A stack of three layers of electrons and holes

Fermions with the Coulomb interaction fill parallel planes, each with density 1/(πr_s²) and a neutralizing background in that plane, with no tunnelling. In Hartree units, we bound the ground-state energy per particle, ε, for d = 2, 4 and 8.

Layer | Height z | Charge | r_s | Flavours | Principal masses
1 | 0 | −1 | 3 | 2 | 5, 20
2 | d | 1 | 6 | 2 | 2
3 | 2d | −1 | 5 | 2 | 1, 5

Bounds on ε are rounded outwards (lower ones down, upper ones up). Gaps and the trial's gain come from the printed numbers.

A layer with ν flavours has kinetic energy at least t = 1/(ν m r_s²), and its Fermi sea has the exchange energy −8/(3π√ν r_s), with m the masses' geometric mean and exchange reduced by the ellipse. From above, each layer is independently a sea, a polarized sea or a crystal (a polarized determinant of Gaussians on a triangular lattice). Let x be its share of the particles.

Layer | Share x | t | Exchange | Best state | Kinetic | Potential
1 | 100/161 | 0.00556 | −0.194 | crystal | 0.0329 | −0.3377
2 | 25/161 | 0.00694 | −0.100 | crystal | 0.0240 | −0.1624
3 | 36/161 | 0.00894 | −0.115 | crystal | 0.0344 | −0.1887
So Σxt = 0.0065 and ε ≤ −0.245.

From below (Onsager, Lieb–Narnhofer), smear each charge of layer i, and its background, over a ball of radius Rᵢ, and let zᵢⱼ be the layers' distances. By Newton's theorem that can only lower repulsion, and leaves attraction alone if Rᵢ + Rⱼ ≤ zᵢⱼ. The smeared energy is positive, once the self-energies 3x/(5R) are added. A sheet's potential is −2πn|z|, so unsmearing the backgrounds costs xᵢ⟨|zᵢⱼ + h − h′| − zᵢⱼ⟩/r_s,j² for each ordered pair of layers, h and h′ being heights in their balls. Within a layer that's 18xR/(35r_s²). For hollow shells 3/5 and 18/35 become 1/2 and 2/3.

d = 2 | 1 | 2 | 3
R | 1.37 | 0.63 | 1.37
R/r_s | 0.46 | 0.11 | 0.27
self-energy | 0.2720 | 0.1479 | 0.0979
own background | 0.0486 | 0.0014 | 0.0063
Opposite charges about touch for 1–2 (1.37 + 0.63 ≤ 2) and 2–3 (0.63 + 1.37 ≤ 2). No two layers' balls overlap. So ε ≥ 0.0065 − 0.5178 − 0.0563, which certifies −0.568.

d = 4 | 1 | 2 | 3
R | 2.52 | 1.48 | 2.52
R/r_s | 0.84 | 0.25 | 0.50
self-energy | 0.1479 | 0.0630 | 0.0532
own background | 0.0894 | 0.0033 | 0.0116
Opposite charges about touch for 1–2 (2.52 + 1.48 ≤ 4) and 2–3 (1.48 + 2.52 ≤ 4). No two layers' balls overlap. So ε ≥ 0.0065 − 0.2641 − 0.1043, which certifies −0.362.

d = 8 | 1 | 2 | 3
R | 3.2 | 4 | 4
R/r_s | 1.1 | 0.67 | 0.80
self-energy | 0.1165 | 0.0233 | 0.0335
own background | 0.1136 | 0.0089 | 0.0184
Opposite charges about touch for 2–3 (4 + 4 ≤ 8). No two layers' balls overlap. So ε ≥ 0.0065 − 0.1733 − 0.1409, which certifies −0.308.

ε ≥ | d = 2 | d = 4 | d = 8
equal shells | −0.549 (R = 1) | −0.354 (R = 2) | −0.325 (R = 3)
unequal shells | −0.498 | −0.348 | −0.316
unequal balls | −0.568 | −0.362 | −0.308
best gap/0.252, the trial's gain over Σxt | 100.4% | 41% | 25%